Quantum bond vibrations in a C₁₈H₁₂ skeleton with one five-membered ring, two six-membered rings and one seven-membered ring

In a Su–Schrieffer–Heeger model without Coulomb terms, 18 π electrons in all, each of spin ½, move on 18 carbon atoms, bonded along 1–2–3–4–5–6–7–8–9–10–11–12–13–14–1, 4–12, 6–10, 7–18–17–16–15–8. The one-electron matrix h has −t on each of the 21 bonds, and each t is the coordinate of its own untruncated oscillator, with the potential (t − 1)²/κ and the quantum ω. In units of an unstrained bond's hopping, κ = 0.8 and ω = 0.05. Enclose the ground energy E, counted from the free oscillators' zero-point energy.

Bounds are rounded outwards (lower ones down, upper ones up), and both terms of a bond's energy are rounded so as to lower it. The tables' gaps come from the printed numbers.

At t = 1, det(x + h) = x¹⁸ − 21x¹⁶ + 180x¹⁴ − 2x¹³ − 819x¹² + 22x¹¹ + 2154x¹⁰ − 86x⁹ − 3337x⁸ + 146x⁷ + 2964x⁶ − 102x⁵ − 1386x⁴ + 16x³ + 274x² + 6x − 9. The occupied Hückel levels are −2.510, −2.156, −1.724, −1.474, −1.395, −1.210, −0.942, −0.727, −0.184, which before rounding give −24.647. A Lewis structure that doubles 1–2, 3–4, 5–6, 7–18, 8–15, 9–10, 11–12, 13–14, 16–17, at t = 1.8, gives E ≤ −9·2.8 = −25.2.

At any geometry the electrons' energy is at least −tr|X|, with X = h − μ, and tr|X| ≤ tr(A + XA⁻¹X)/2 for every matrix A > 0. That is quadratic in the t's, so H lies above a set of softened harmonic oscillators. For μ = 0 and a diagonal A, each atom adds −A/2. A bond gains −ct², with c the mean of 1/A on its two atoms, and its ground energy is −c/(1 − κc) + (ω/2)(√(1 − κc) − 1).
A = 2.3, as in McClelland's bound, gives E ≥ −18·1.15 − 21(0.6667 + 0.0049) = −34.8036. Better, take A = 2.2 on the twelve atoms with two bonds and 2.6 on the six atoms with three bonds:
seven bonds of type 2–2: c = 5/11, 1 − κc = 7/11, energy −0.7143 − 0.0051
ten bonds of type 2–3: c = 60/143, 1 − κc = 95/143, energy −0.6316 − 0.0047
four bonds of type 3–3: c = 5/13, 1 − κc = 9/13, energy −0.5556 − 0.0042
So E ≥ −(12·2.2 + 6·2.6)/2 − 7·0.7194 − 10·0.6363 − 4·0.5598 = −34.638.

From above, relaxing the bonds to t = 1 + κp, with p the bond order, moves the levels to −3.61, −3.15, −2.58, −2.23, −2.05, −1.81, −1.38, −1.13, −0.32, at an elastic cost of 5.956. From the unrounded levels, that determinant gives E ≤ −30.562, and mixing in states with one phonon and one electron–hole pair gives E ≤ −30.603 (30 ms). The unrounded levels' HOMO–LUMO gap goes from 0.406 to 0.693. The tables give upper minus lower bound relative to the upper bound's gain over Hückel, here 5.956. The choice A = |X|, with μ at the Fermi level, makes the inequality exact at one geometry. At the relaxed one its diagonal is 1.88, 1.98, 1.83, 2.25, 1.89, 2.22, 2.22, 2.30, 1.74, 2.29, 1.84, 2.27, 1.86, 1.98, 1.95, 2.03, 2.00, 1.99. The first two rows are worked above, and the last bound is a separate certificate with a full matrix A.
A | E ≥ | gap
a number | −34.8036 | 71%
by number of bonds | −34.638 | 68%
|X| with every t ≈ 1.47 | no bound: the oscillators are unstable | undefined
|X| at the relaxed geometry | no bound: the oscillators are unstable | undefined
optimized (30 ms) | −30.768 | 2.8%

The optimized A leaves frequencies of 0.28 to 0.83 times ω. Against the determinant it loses 0.206, 4.9% of that in the potential's minimum and 95.1% in zero-point energy, while the phonon admixture gains 0.041. Uncertified:
bonds | Hückel p | relaxed t | mean t in the lower bound
1–2 | 0.65 | 1.56 | 1.54
1–14 | 0.61 | 1.44 | 1.45
2–3 | 0.65 | 1.48 | 1.50
3–4 | 0.58 | 1.51 | 1.48
4–5 | 0.58 | 1.43 | 1.44
4–12 | 0.43 | 1.32 | 1.33
5–6 | 0.66 | 1.57 | 1.55
6–7 | 0.46 | 1.34 | 1.34
6–10 | 0.44 | 1.32 | 1.33
7–8 | 0.51 | 1.43 | 1.42
7–18 | 0.60 | 1.48 | 1.48
8–9 | 0.55 | 1.41 | 1.42
8–15 | 0.56 | 1.45 | 1.44
9–10 | 0.60 | 1.53 | 1.50
10–11 | 0.57 | 1.42 | 1.43
11–12 | 0.64 | 1.56 | 1.54
12–13 | 0.53 | 1.38 | 1.39
13–14 | 0.69 | 1.60 | 1.58
15–16 | 0.71 | 1.58 | 1.57
16–17 | 0.62 | 1.48 | 1.48
17–18 | 0.69 | 1.56 | 1.56

one change | range of relaxed t | E ≥, relaxed A | E ≥, optimized A | E ≤ | gap
ω = 0.03 | as above | unstable | −30.688 | −30.587 | 1.7%
ω = 0.3 | as above | unstable | −31.634 | −30.776 | 14%
ω = 0.5 | as above | unstable | −32.247 | −30.888 | 22%
ω = 1 | as above | unstable | −33.634 | −31.110 | 39%
κ = 0.1 | 1.04 to 1.07 | −25.414 | −25.414 | −25.390 | 3.2%
κ = 0.2 | 1.09 to 1.14 | −26.180 | −26.179 | −26.133 | 3.1%
κ = 0.3 | 1.13 to 1.21 | −26.946 | −26.944 | −26.877 | 3.0%
κ = 1.2 | 1.44 to 1.98 | unstable | −33.861 | −33.615 | 2.7%
κ = 1.5 | 1.50 to 2.29 | unstable | −36.229 | −35.917 | 2.8%